Replacing the long-range repulsion in a C₁₂H₁₂ non-Kekulé diradical with one square by a short-range lower bound

The molecule is C₁₂H₁₂, with the SMILES [CH2]C([CH2])=C(C=C)C(=C)C1=CC=C1. Its 12 carbons, numbered in that order, have one π orbital each, and the 12 bonds are 1–2–3, 4–5–6, 7–8, 9–10–11–12, 2–4, 4–7, 7–9 and 9–12. The Hamiltonian is H = −t Σ hᵢⱼ + U Σ nᵢ↑nᵢ↓ + Σ Vᵢⱼ(nᵢ − 1)(nⱼ − 1), where hᵢⱼ = Σσ (c†ᵢσ cⱼσ + h.c.) hops along a bond. Here t = 2.4 eV and U = 11.26 eV. The geometry is idealized as flat, with bonds of 1.4 Å, regular rings, radial bonds from the rings and 120° angles in the chains; 1–2–4–5, 7–4–5–6, 2–4–7–9 and 4–7–9–10 are trans. The last sum has each pair of atoms once. At r Å apart, Vᵢⱼ is Ohno's form U/√(1 + (Ur/14.4)²) rounded to 0.01 eV, which at the shortest distances gives 7.59 eV at 1.40 Å, 6.11 eV at 1.98 Å and 5.25 eV at 2.425 Å.

E₀ is the lowest energy of this finite Pariser–Parr–Pople model with 12 π electrons. How much of the repulsion can a short-range model keep, while staying below it as an operator?

Bounds are rounded outwards (lower ones down, upper ones up), and the uniform repulsion W is rounded down. Errors come from the printed numbers.

Up to one-body terms the repulsion is ½Σᵢⱼ Vᵢⱼnᵢnⱼ, with Vᵢᵢ = U. Some of its rows are:
atom 1: 11.26, 7.59, 5.25, 5.25, 3.67, 3.28, 4.68, 5.25, 3.28, 2.65, 2.28, 2.65
atom 2: 7.59, 11.26, 7.59, 7.59, 5.25, 4.68, 5.25, 4.68, 3.67, 2.79, 2.50, 3.08
atom 3: 5.25, 7.59, 11.26, 5.25, 4.68, 5.25, 3.67, 3.28, 2.87, 2.27, 2.13, 2.60
atom 4: 5.25, 7.59, 5.25, 11.26, 7.59, 5.25, 7.59, 5.25, 5.25, 3.60, 3.24, 4.30
atom 5: 3.67, 5.25, 4.68, 7.59, 11.26, 7.59, 5.25, 3.67, 4.68, 3.30, 3.31, 4.70
atom 6: 3.28, 4.68, 5.25, 5.25, 7.59, 11.26, 3.67, 2.87, 3.28, 2.52, 2.57, 3.38

Put xᵢ = nᵢ − 1, so that Σxᵢ = 0; all eigenvalues below are on such neutral vectors. If V − W is positive semidefinite on them, dropping ½x·(V − W)x can only lower the energy. This is Onsager's argument, and it leaves the repulsion W and a one-body potential. The simpler model's ground state, tried in the full H, also gives an upper bound. A uniform on-site W can be as large as V's least eigenvalue, 1.676 eV, whose charge pattern is (0.08, −0.31, 0.08, 0.49, −0.21, 0.06, −0.52, 0.17, 0.43, −0.22, 0.14, −0.19). With W = 1.67 eV, the dropped term's mean in H's numerical ground state is spread over V's eigenvectors as follows.

eigenvalue v | ⟨x²⟩ along it | ½(v − 1.67)⟨x²⟩
1.676 | 0.5947 | 0.002
2.020 | 0.5162 | 0.090
2.637 | 0.5164 | 0.250
3.018 | 0.5373 | 0.362
4.354 | 0.3065 | 0.411
4.794 | 0.2813 | 0.439
5.500 | 0.2467 | 0.472
6.169 | 0.2952 | 0.664
9.911 | 0.1080 | 0.445
12.171 | 0.1092 | 0.573
20.631 | 0.0315 | 0.299

A small semidefinite program then chooses, for each of three ranges, a W that is positive semidefinite on neutral vectors and makes that mean nearly least, and V − W ⪰ 0 is checked exactly after rounding. The longest-ranged W is not shown. The table has each entry where some W isn't 0.

atom or pair | V | W on-site | W up to one bond
1 | 11.26 | 4.17 | 4.09
2 | 11.26 | 1.24 | 4.51
3 | 11.26 | 4.22 | 4.71
4 | 11.26 | 1.66 | 3.96
5 | 11.26 | 2.13 | 4.54
6 | 11.26 | 3.54 | 5.16
7 | 11.26 | 1.36 | 4.31
8 | 11.26 | 3.57 | 5.11
9 | 11.26 | 0.73 | 2.48
10 | 11.26 | 2.23 | 4.61
11 | 11.26 | 2.19 | 6.62
12 | 11.26 | 2.69 | 4.13
1–2 | 7.59 | 0 | 1.39
2–3 | 7.59 | 0 | 1.68
2–4 | 7.59 | 0 | 1.29
4–5 | 7.59 | 0 | 1.21
4–7 | 7.59 | 0 | 1.12
5–6 | 7.59 | 0 | 1.86
7–8 | 7.59 | 0 | 1.75
7–9 | 7.59 | 0 | 1.03
9–10 | 7.59 | 0 | 0.29
9–12 | 7.59 | 0 | 0.27
10–11 | 7.59 | 0 | 2.22
11–12 | 7.59 | 0 | 2.05

Each interacting model's energy is certified by Barta's inequality in Lieb's cone of spin-reflection-positive states, in about 19 s. The best determinant found, with Sᶻ = 1, gives −21.965 eV, which is 1.046 eV above the last row's upper bound. Errors are measured from that bound, as shares of this correlation energy.

W | largest eigenvalue of V − W | dropped term's mean in H's state | Σ⟨nᵢ↑nᵢ↓⟩ in the simpler model | E₀ ≥ | E₀ ≤ | lower bound's error
none (Hartree) | 20.63 | 6.967 | degenerate | −31.780 | – | 838%
uniform on-site | 18.96 | 4.007 | 2.23 | −27.802 | −22.004 | 458%
on-site | 18.28 | 2.928 | 2.08 | −26.465 | −22.338 | 330%
up to one bond | 13.72 | 1.344 | 1.91 | −24.485 | −22.857 | 141%
up to two bonds | 7.27 | 0.834 | 1.86 | −23.909 | −22.936 | 86%
all of V | 0.00 | 0.000 | 1.77 | −23.012 | −23.011 | –

Cutting V off in the fluctuations x, while keeping the one-body potential, isn't safe. Taking U alone or U and the bonds' Vᵢⱼ as W leaves least eigenvalues of −9.58 and −11.62 eV in V − W, and gives energies of about −13.783 and −31.066 eV, the first of which is above E₀.